The mixture A₂₀B₅ in a one-dimensional trap, with contact forces

20 bosons A of mass 2 and five bosons B of mass 1 move in ℝ, each with p²/2m + ½mx² (ħ = ω = 1). A pair at distance r has V = −0.1δ(r) for AA, V = 0.1δ(r) for AB and V = 0 for BB. E is the ground-state energy.

Bounds, including those on the pairs' levels, are rounded outwards (lower ones down, upper ones up). The gap and percentages come from the printed numbers.

The total mass is 40 + 5 = 45. Post's identity makes H − 1/2 a sum of pair terms ½wp² + ½kr² + V, with k = mm′/45 and w = (m + m′)²/(45mm′). For gδ(r) the lowest level is η√(wk), where 2Γ(¾ − η/2)/Γ(¼ − η/2) = −γ and γ = g/(w³k)^¼.
pair | number | k | w | √(wk) | γ | η | level ≥
AA | 190 | 4/45 | 4/45 | 0.08889 | −1.125 | −0.4957 | −0.0441
AB | 100 | 2/45 | 1/10 | 0.06667 | 1.225 | 0.9475 | 0.0631
BB | 10 | 1/45 | 4/45 | 0.04444 | 0 | 0.5000 | 0.0222
So E ≥ 0.5 − 190 × 0.0441 + 100 × 0.0631 + 10 × 0.0222 = −1.3470.

The internal kinetic energy of A₂₀ and B₅ can be reshared, since any normalized mix of pᵢ − P/N, pⱼ − P′/N′ and two species' relative momentum is conjugate to r, with P and P′ their total momenta. A share s from N bosons of total mass M gives like pairs w = 4s/M, and n unlike pairs √w = Σ√(s(N − 1)²/Mn) + √((M + M′)²/45MM′n). A gives 0.98 (was 8/9) to AA and 0.02 (was 1/9) to AB; B gives 0.922 (was 8/9) to AB and 0.078 (was 1/9) to BB (20 ms to optimize).
pair | w, rounded down | √(wk) | γ | η | level ≥
AA | 0.98 × 1/10 ≥ 0.098000 | 0.09333 | −1.0456 | −0.3969 | −0.0371
AB | [√(0.02 × 361/4000) + √(0.922 × 4/125) + √(9/4000)]² ≥ 0.068479 | 0.05517 | 1.62696 | 1.0266 | 0.0566
BB | 0.078 × 4/5 ≥ 0.062400 | 0.03724 | 0 | 0.5000 | 0.0186
Now E ≥ 0.5 − 190 × 0.0371 + 100 × 0.0566 + 10 × 0.0186 = −0.7030.

From above take exp(−½Σar²), with a = 0.2 for AA, 0.02 for AB and 0.028 for BB. A pair has ⟨r²⟩ = (1/2)R and ⟨δ⟩ = 1/√(πR), where R is its resistance in a network of conductances a. Modes within A have stiffness 20 × 0.2 + 5 × 0.02 = 4.1 and within B have stiffness 20 × 0.02 + 5 × 0.028 = 0.54. Energies are rounded up.
pair | R | (1/4)a(1/m + 1/m′) | (1/4)kR | ⟨V⟩ | all such pairs
AA | 2/4.1 ≈ 0.4878 | 0.0500 | 0.0109 | −0.0807 | −3.7620
AB | (19/20)/4.1 + (4/5)/0.54 + 1/2.000 ≈ 2.213 | 0.0075 | 0.0246 | 0.0380 | 7.0100
BB | 2/0.54 ≈ 3.704 | 0.0140 | 0.0206 | 0 | 0.3460
With the centre of mass, E ≤ 4.0940.

So −0.7030 ≤ E ≤ 4.0940. The gap 4.7970 is 25% of the trial state's Σ|⟨V⟩| = 19.1, and resharing closed 12% of Post's. Gaussians of the unrounded widths overshoot the reshared levels by totals of 3.3298 for AA, 1.3735 for AB and 0.0621 for BB, leaving 0.0316 for the trial state's extra kinetic energy and rounding. Attraction wins, as E is below the free 12.5. Without the trap this state has internal energy −1.143 or less, so some of the atoms bind by themselves.

Changing only AB gives:
V for AB | A's share to AB | Post | reshared | upper
−0.1δ(r) | 0.118 | −11.837 | −11.647 | −6.344
0.05δ(r) | 0.013 | −2.497 | −1.715 | 2.032
0.2δ(r) | 0.035 | −0.077 | 0.341 | 7.546